The vorticity at which a superconducting disc nucleates in a non-uniform field

The linearized Ginzburg–Landau operator H = (−i∇ − A)² − 6r² acts on the continuum disc r < 1, with ∂ψ/∂r = 0 at r = 1. The field is B = 4 − 16r², plus a line of 0.25 flux quanta at the centre, where ψ vanishes, so A_φ = 0.25/r + 2r − 4r³. Which angular factor e^(imφ) has the lowest level E, and what is E?

Bounds are rounded outwards (lower ones down, upper ones up). Gaps come from the printed numbers.

The enclosed flux is Φ = 0.25 + 2r² − 4r⁴ quanta, and sector m has the potential (m − Φ)²/r² − 6r². Since −1.75 ≤ Φ ≤ 0.5, any m < −2 or m > 1 has a higher potential everywhere than the nearer of those two, and can't be lowest. Put x = r² and write the radial function as r^|m − 0.25| f(x). For f > 0 obeying the boundary conditions, a sector's lowest level lies within the range of Hf/f (Barta). When its numerator and denominator are expanded in x^j(1 − x)^(n − j), with n the larger degree, Hf/f is a weighted mean of the ratios of their coefficients. Numerical solutions suggest separating the sectors at −0.8.

m = 0: Hf = −4x f″ − 5f′ + (1 − 4x − 16x² + 16x³)f, with f′(1) = −(1/8)f(1).
  f = 7 + 3x + x² − 6x³ + 3x⁴, f′ = 3 + 2x − 18x² + 12x³,
  Hf/f = (−8 − 43x + 111x² − 150x³ + 59x⁴ + 100x⁵ − 144x⁶ + 48x⁷)/(7 + 3x + x² − 6x³ + 3x⁴).
The ratios are −8/7 ≈ −1.14, −99/52 ≈ −1.90, −315/166 ≈ −1.90, −520/289 ≈ −1.80, −571/294 ≈ −1.94, −326/175 ≈ −1.86, −126/57 ≈ −2.21, −27/8 ≈ −3.38, all below −0.8.

m = −2: Hf = −4x f″ − 13f′ + (9 − 20x − 16x² + 16x³)f, with f′(1) = −(9/8)f(1).
  f = 17 − 9x, f′ = −9,
  Hf/f = (270 − 421x − 92x² + 416x³ − 144x⁴)/(17 − 9x).
The ratios are 270/17 ≈ 15.88, 659/59 ≈ 11.17, 265/75 ≈ 3.53, 49/41 ≈ 1.20, 29/8 ≈ 3.63, all above −0.8.

m = −1: Hf = −4x f″ − 9f′ + (5 − 12x − 16x² + 16x³)f, with f′(1) = −(5/8)f(1).
  f = 9 + 4x − 5x² − x³ + x⁴, f′ = 4 − 10x − 3x² + 4x³,
  Hf/f = (9 + 42x − 166x² + 51x³ + 161x⁴ − 76x⁵ − 32x⁶ + 16x⁷)/(9 + 4x − 5x² − x³ + x⁴).
The ratios are 9/9 ≈ 1.00, 105/67 ≈ 1.57, 275/208 ≈ 1.32, 166/349 ≈ 0.48, −140/342 ≈ −0.41, −128/196 ≈ −0.65, −12/61 ≈ −0.20, 5/8 ≈ 0.63, all above −0.8.

m = 1: Hf = −4x f″ − 7f′ − (3 − 4x + 16x² − 16x³)f, with f′(1) = −(3/8)f(1).
  f = 12 − 4x − x² + x³, f′ = −4 − 2x + 3x²,
  Hf/f = (−8 + 82x − 250x² + 249x³ − 44x⁴ − 32x⁵ + 16x⁶)/(12 − 4x − x² + x³).
The ratios are −8/12 ≈ −0.67, 34/68 ≈ 0.50, 40/159 ≈ 0.25, −91/197 ≈ −0.46, −97/137 ≈ −0.71, −11/51 ≈ −0.22, 13/8 ≈ 1.63, all above −0.8.

So the ground state has m = 0. Polynomials fitted to flatten Hf/f about the numerical energies, checked exactly, for it and for m = 1, which lies about 2.21 higher:
degree | E ≥ | E ≤ | m = 1 level ≥ | ≤ | E's gap/splitting | seconds
3 | −2.7 | −1.4 | −0.34 | 0.50 | 0.59 | 0.01
4 | −2.133 | −2.099 | 0.03 | 0.15 | 0.015 | 0.02
6 | −2.1177 | −2.1144 | 0.0916 | 0.0946 | 0.0015 | 0.02
8 | −2.116108 | −2.116089 | 0.093044 | 0.093108 | 8.6e-6 | 0.03

The candidate sectors' lowest levels are about 4.436 (m = −2), 0.176 (m = −1), −2.116 (m = 0) and 0.093 (m = 1).

The lowest sector as B is scaled, with the flux line fixed:
factor | m | lower | upper
0.3 | 0 | −2.7444 | −2.7443
0.55 | 0 | −2.6113 | −2.6112
0.85 | 0 | −2.3170 | −2.3169
1 | 0 | −2.1162 | −2.1160
1.1 | 0 | −1.9630 | −1.9629